Rotating before bounding: a compass model on a triangle with a tail

Each site has a spin ½ with Pauli matrices X, Y, Z, and a string is a product of these. Enclose the lowest eigenvalue E₀ of
  (a) H = Z₁Z₂ + 2X₁X₃ + 2Y₂Y₃ + 2Z₃Z₄
  (b) H = 2Z₁Z₂ + 4X₁X₃ + 4Y₂Y₃ + 3Z₃Z₄

Bounds, including intermediate ones, are rounded outwards (lower ones down, upper ones up). Percentages come from the rounded numbers as printed.

(a) A sum Σ aP of mutually anticommuting strings squares to Σ a², so it is at least −√(Σ a²). Splitting the terms into such groups,
  2X₁X₃ + 2Y₂Y₃ + 2Z₃Z₄ ≥ −√(4 + 4 + 4) = −2√3
  Z₁Z₂ ≥ −1
and E₀ ≥ −1 − 2√3 ≥ −4.4642.

A unitary U = exp(iθG/2) keeps the spectrum but changes this bound, so G and θ can be chosen to improve it. A string P that anticommutes with G becomes U†PU = cP + i·sPG, where c = cos θ and s = sin θ. G = Y₁Z₂X₃ with c = 0.96, s = 0.28 sends
  Z₁Z₂ → 0.96Z₁Z₂ + 0.28X₁X₃, 2X₁X₃ → 1.92X₁X₃ − 0.56Z₁Z₂, 2Z₃Z₄ → 1.92Z₃Z₄ − 0.56Y₁Z₂Y₃Z₄
and gives H′ = 0.4Z₁Z₂ + 2.2X₁X₃ + 2Y₂Y₃ + 1.92Z₃Z₄ − 0.56Y₁Z₂Y₃Z₄.

Grouping again,
  0.4Z₁Z₂ − 0.56Y₁Z₂Y₃Z₄ ≥ −0.689
  2.2X₁X₃ + 2Y₂Y₃ + 1.92Z₃Z₄ ≥ −3.54
so E₀ ≥ −4.229.

For an upper bound, use the original H and take these blocks side by side (unnormalized, with Z = 1 on ↑):
  |↑↑↑⟩ + 4|↑↓↓⟩ − |↓↓↑⟩ on sites 1, 2 and 3, with ⟨Z₃⟩ = ⟨Z₁Z₂⟩ = −7/9, ⟨X₁X₃⟩ = ⟨Y₂Y₃⟩ = −4/9
  |↑⟩ on site 4, with ⟨Z₄⟩ = 1
A term's mean is the product of its parts' means in the blocks. This gives ⟨H⟩ = −7/9 + 2·(−4/9) + 2·(−4/9) + 2·(−7/9) = −37/9 ≤ −4.1111.

Hence −4.229 ≤ E₀ ≤ −4.1111, a gap of 2.9% of the trial energy's depth below the spectrum's mean (at 0). Numerically (uncertified) E₀ ≈ −4.1231, so the lower bound has 90% of the slack.

(b) Grouping the terms,
  4X₁X₃ + 4Y₂Y₃ + 3Z₃Z₄ ≥ −√(16 + 16 + 9) = −√41
  2Z₁Z₂ ≥ −2
and E₀ ≥ −2 − √41 ≥ −8.4032.

G = Y₁Z₂X₃ with c = 0.96, s = 0.28 sends
  2Z₁Z₂ → 1.92Z₁Z₂ + 0.56X₁X₃, 4X₁X₃ → 3.84X₁X₃ − 1.12Z₁Z₂, 3Z₃Z₄ → 2.88Z₃Z₄ − 0.84Y₁Z₂Y₃Z₄
and gives H′ = 0.8Z₁Z₂ + 4.4X₁X₃ + 4Y₂Y₃ + 2.88Z₃Z₄ − 0.84Y₁Z₂Y₃Z₄.
G = Y₂X₃Z₄ with c = 0.6, s = 0.8 sends
  0.8Z₁Z₂ → 0.48Z₁Z₂ + 0.64Z₁X₂X₃Z₄, 4Y₂Y₃ → 2.4Y₂Y₃ + 3.2Z₃Z₄, 2.88Z₃Z₄ → 1.728Z₃Z₄ − 2.304Y₂Y₃
and gives H″ = 0.48Z₁Z₂ + 0.64Z₁X₂X₃Z₄ + 4.4X₁X₃ + 0.096Y₂Y₃ + 4.928Z₃Z₄ − 0.84Y₁Z₂Y₃Z₄.

Grouping again,
  0.48Z₁Z₂ + 0.096Y₂Y₃ − 0.84Y₁Z₂Y₃Z₄ ≥ −0.973
  4.4X₁X₃ + 0.64Z₁X₂X₃Z₄ + 4.928Z₃Z₄ ≥ −6.638
so E₀ ≥ −7.611.

For an upper bound, use the original H and take these blocks side by side:
  3|↑↑↑⟩ + 6|↑↓↓⟩ − 3|↓↑↓⟩ − |↓↓↑⟩ on sites 1, 2 and 3, with ⟨Z₃⟩ = ⟨Z₁Z₂⟩ = −7/11, ⟨X₁X₃⟩ = ⟨Y₂Y₃⟩ = −6/11
  |↑⟩ on site 4, with ⟨Z₄⟩ = 1
This gives ⟨H⟩ = 2·(−7/11) + 4·(−6/11) + 4·(−6/11) + 3·(−7/11) = −83/11 ≤ −7.5454.

Hence −7.611 ≤ E₀ ≤ −7.5454, a gap of 0.87% of the trial energy's depth below the spectrum's mean (at 0). Numerically E₀ ≈ −7.5498, so the lower bound has 93% of the slack.